Lowest level of a polyomino of 15 squares with free and hard walls

· · · A · · ·
· · · B C D ·
E F G H I J K
L M N · · O ·

In the union of these 15 unit squares, a particle has the energy ∫|∇ψ|² + ∮αψ², so that ∂ψ/∂n + αψ = 0 on the boundary. Here α = ∞ (hard, ψ = 0) along the bottom of HI, the left of AB and the top of A; and α = 0 (free, or Neumann) on every other wall. Bound the lowest eigenvalue λ, in the continuum. Which shared edges matter most to the lower bound?

Bounds are rounded outwards (lower ones down, upper ones up). Gaps and losses come from the printed bounds.

Along a straight run of squares, the energy per unit probability is at least the lowest level of an interval with the same length and end coefficients.

direction | runs | length | α at the ends | level ≥
along x | A | 1 | 0, ∞ | 2.467
along x | BCD | 3 | 0, ∞ | 0.274
along x | EFGHIJK | 7 | 0, 0 | 0
along x | LMN | 3 | 0, 0 | 0
along x | O | 1 | 0, 0 | 0
along y | ABH | 3 | ∞, ∞ | 1.096
along y | CI | 2 | 0, ∞ | 0.616
along y | DJO | 3 | 0, 0 | 0
along y | EL, FM, GN | 2 | 0, 0 | 0
along y | K | 1 | 0, 0 | 0

No square's two runs are cheaper than E's, so slicing gives only λ ≥ 0.

From above, try a piecewise bilinear ψ with these corner values:

 ·  ·  ·  0  0  ·  ·  ·
 ·  ·  ·  0  0  0  0  ·
17 15  9  0  0  0  0  0
17 15 10  0  0  0  0  0
17 15 10  8  ·  0  0  ·

Summed over A to O, ∫|∇ψ|² = (0 + 0 + 0 + 0 + 24 + 184 + 544 + 0 + 0 + 0 + 0 + 24 + 150 + 376 + 0)/6 = 217 and ∫ψ² = (0 + 0 + 0 + 0 + 9228 + 5494 + 1084 + 0 + 0 + 0 + 0 + 9228 + 5700 + 1936 + 0)/36 = 1815/2. So λ ≤ 434/1815 ≤ 0.2392.

Hersch's method gives each shared edge its own number p, and adds p∫ψ² over that edge to the energy on one side and −p∫ψ² on the other, which changes nothing in total. Each square then separates into intervals with these Robin coefficients at their ends (α at walls), and λ is at least the lowest square's level. The table gives each interval's two coefficients and its ground state, with rounded constants and coordinates measured within the square, and adds up the exact levels, each rounded down.

square | x ends: ground state | y ends: ground state | level ≥
A | (∞, 0): sin(πx/2) | (−1.68, ∞): sinh(1.53(1−y)) | 2.467 − 2.339 = 0.128
B | (∞, 0.27): sin(1.73x) | (−1.69, 1.68): cosh(1.69(1−y) + 2.9) | 2.978 − 2.858 = 0.120
C | (−0.27, 0.03): cosh(0.519(1−x) + 0.058) | (0.45, 0): cos(0.624(1−y)) | −0.270 + 0.389 = 0.119
D | (−0.03, 0): cosh(0.174(1−x)) | (0.16, 0): cos(0.390(1−y)) | −0.031 + 0.151 = 0.120
E | (0, 0.14): cos(0.366x) | (−0.01, 0): cosh(0.100(1−y)) | 0.133 − 0.011 = 0.122
F | (−0.14, 0.37): cos(0.407x + 0.33) | (−0.04, 0): cosh(0.201(1−y)) | 0.165 − 0.041 = 0.124
G | (−0.37, 2.15): sin(0.780(1−x) + 0.35) | (−0.42, 0): cosh(0.697(1−y)) | 0.608 − 0.486 = 0.122
H | (−2.15, 0.46): cosh(2.19(1−x) + 0.21) | (∞, 1.69): sin(2.22y) | −4.778 + 4.933 = 0.155
I | (−0.46, −0.73): cosh(1.16x − 0.42) | (∞, −0.45): sin(1.22y) | −1.346 + 1.479 = 0.133
J | (0.73, −0.13): cos(0.647x − 0.85) | (−0.13, −0.16): cosh(0.545y − 0.24) | 0.418 − 0.298 = 0.120
K | (0.13, 0): cos(0.353(1−x)) | (0, 0): 1 | 0.124
L | (0, 0.12): cos(0.340x) | (0, 0.01): cos(0.0998y) | 0.115 + 0.009 = 0.124
M | (−0.12, 0.23): cos(0.282x + 0.40) | (0, 0.04): cos(0.199y) | 0.079 + 0.039 = 0.118
N | (−0.23, 0): cosh(0.499(1−x)) | (0, 0.42): cos(0.606y) | −0.249 + 0.367 = 0.118
O | (0, 0): 1 | (0, 0.13): cos(0.353y) | 0.124

Hence λ ≥ 0.118, set by M and N. Subdividing tightens this. Each row below uses the optimal p on its grid for the lower bound, and Rayleigh–Ritz with piecewise biquadratic functions for the upper one. Graded parts grow as 1:3:5:… from both ends.

parts per side | numbers p | functions | lower | upper | gap/upper | time
1 | 18 | 73 | 0.122 | 0.196 | 38% | 10 ms
2 equal | 96 | 267 | 0.135 | 0.187 | 28% | 20 ms
4 graded | 432 | 1015 | 0.152 | 0.177 | 14% | 50 ms
8 graded | 1824 | 3951 | 0.161 | 0.172 | 6.4% | 0.2 s
16 graded | 7488 | 15583 | 0.1658 | 0.1702 | 2.6% | 0.9 s

The undivided squares give 0.1228 with optimal p. Here one edge at a time is held at p = 0, a plain Neumann cut, and the others are re-optimized.

edge | size of its best p | λ ≥ | loss
G–H | 2.16 | 0 | 0.1228
J–K or J–O | 0.13 | 0 | 0.1228
G–N | 0.43 | 0.0881 | 0.0347
F–G | 0.36 | 0.0894 | 0.0334
M–N | 0.23 | 0.1040 | 0.0188
B–H | 1.69 | 0.1088 | 0.0140
E–F | 0.13 | 0.1129 | 0.0099
L–M | 0.12 | 0.1144 | 0.0084
I–J | 0.72 | 0.1161 | 0.0067
F–M | 0.04 | 0.1222 | 0.0006
A–B | 1.68 | 0.1222 | 0.0006
B–C | 0.27 | 0.1224 | 0.0004
C–I | 0.46 | 0.1224 | 0.0004
H–I | 0.46 | 0.1226 | 0.0002

No other edge costs more than the last row.